First stop band of a dielectric stack of three layers

An infinite stack of period 1 has thicknesses d = 0.6, 0.1 and 0.3 and permittivities ε = 9, 2 and 16. Let ν be the period over the vacuum wavelength, and λ = (2πν)². At normal incidence −(p u′)′ = λ w u, with p = 1 and w = ε. Bound the edges ν₁ and ν₂ of the first gap.

Bounds are rounded outwards (lower ones down, upper ones up). Percentages come from the printed numbers, and those after “at least” are rounded down.

The edges are the two lowest antiperiodic eigenvalues λⱼ = 1/xⱼ, and by Hadamard's theorem the period's transfer matrix has (2 + tr T)/4 = Π(1 − λxⱼ). A layer with r = d/p, m = wd and φ² = λrm multiplies (u, pu′) by [[cos φ, r sin φ/φ], [−λm sin φ/φ, cos φ]]. The running product T is a power series with exact rational coefficients, shown here cut short and rounded:

through layer | r | m | T₁₁ | T₁₂ | T₂₁ | T₂₂
1 | 0.6 | 5.4 | 1 − 1.62λ + 0.4374λ² | 0.6 − 0.324λ | −5.4λ + 2.916λ² | 1 − 1.62λ + 0.4374λ²
2 | 0.1 | 0.2 | 1 − 2.17λ + 0.74702λ² | 0.7 − 0.49233λ | −5.6λ + 3.2947λ² | 1 − 1.75λ + 0.51882λ²
3 | 0.3 | 4.8 | 1 − 4.57λ + 3.7874λ² | 1 − 1.5933λ | −10.4λ + 18.895λ² | 1 − 5.83λ + 5.0348λ²

The full, unrounded product has
(2 + tr T)/4 ≈ 1 − 2.6 λ + 2.20556 λ² − 0.742303 λ³ + 0.133241 λ⁴ − 0.0148303 λ⁵ + …

The xⱼ are the Green's operator's eigenvalues, all positive, and Newton's identities give its traces sₙ = Σ xⱼⁿ:
s₁ = Σr Σm/4 = 1×10.4/4 = 2.6
s₂ ≈ 2.6 s₁ − 2.20556 × 2 ≈ 2.34888
s₃ ≈ 2.6 s₂ − 2.20556 s₁ + 0.742303 × 3 ≈ 2.59954
s₄ ≈ 2.6 s₃ − 2.20556 s₂ + 0.742303 s₁ − 0.133241 × 4 ≈ 2.97523
s₅ ≈ 2.6 s₄ − 2.20556 s₃ + 0.742303 s₂ − 0.133241 s₁ + 0.0148303 × 5 ≈ 3.47346

Since x₁ ≤ s₁, ν₁ ≥ 0.0987 (Lyapunov, Krein). The ratio sₙ/sₙ₋₁ bounds x₁ from below, being a weighted mean of the xⱼ. Likewise the roots of (s₃ − xs₂)(s₅ − xs₄) = (s₄ − xs₃)² are Ritz values, and bound x₁ and x₂ from below. From these s₂ to s₅, x² − 1.8389x + 0.76848 ≈ 0, so x₁ ≥ 1.1967 and x₂ ≥ 0.642. Each leaves less of s₅ for the other: x₁⁵ + x₂⁵ ≤ s₅, with x₂ ≤ x₁, gives x₁ ≤ 1.2747 and x₂ ≤ 1.01. The exact traces confirm all four. Without rounding, in terms of ν = 1/(2π√x), and ending at other traces, against a true gap of about 0.02654 (uncertified, from the roots of 2 + tr T):

last trace | ν₁ | ν₂ | share of the gap proved
1 | ≥ 0.0987 | ≥ 0.139 | none
2 | [0.128, 0.168] | ≥ 0.152 | none
3 | [0.135, 0.152] | ≥ 0.153 | 3.77%
4 | [0.1388, 0.1484] | [0.155, 0.396] | 24.9%
5 | [0.1409, 0.1455] | [0.158, 0.199] | 47.1%
6 | [0.14256, 0.14334] | [0.1659, 0.1729] | 85.0%
7 | [0.142858, 0.142936] | [0.16887, 0.16987] | 97.7%
8 | [0.1428882, 0.1428955] | [0.16935, 0.16949] | 99.7%
9 | [0.1428910, 0.1428917] | [0.169421, 0.169439] | 99.96%

Nine traces take 18 ms and forbid 0.1428917 < ν < 0.169421, a band 17% as wide as its central frequency. By their upper bounds, the two edges supply at least 47% and 33% of s₁, and 73% and 26% of s₃. The travel time is Σ√(rm) ≈ 1.80 + 0.141 + 1.20, so Bragg's condition gives ν ≈ 0.159, inside the gap.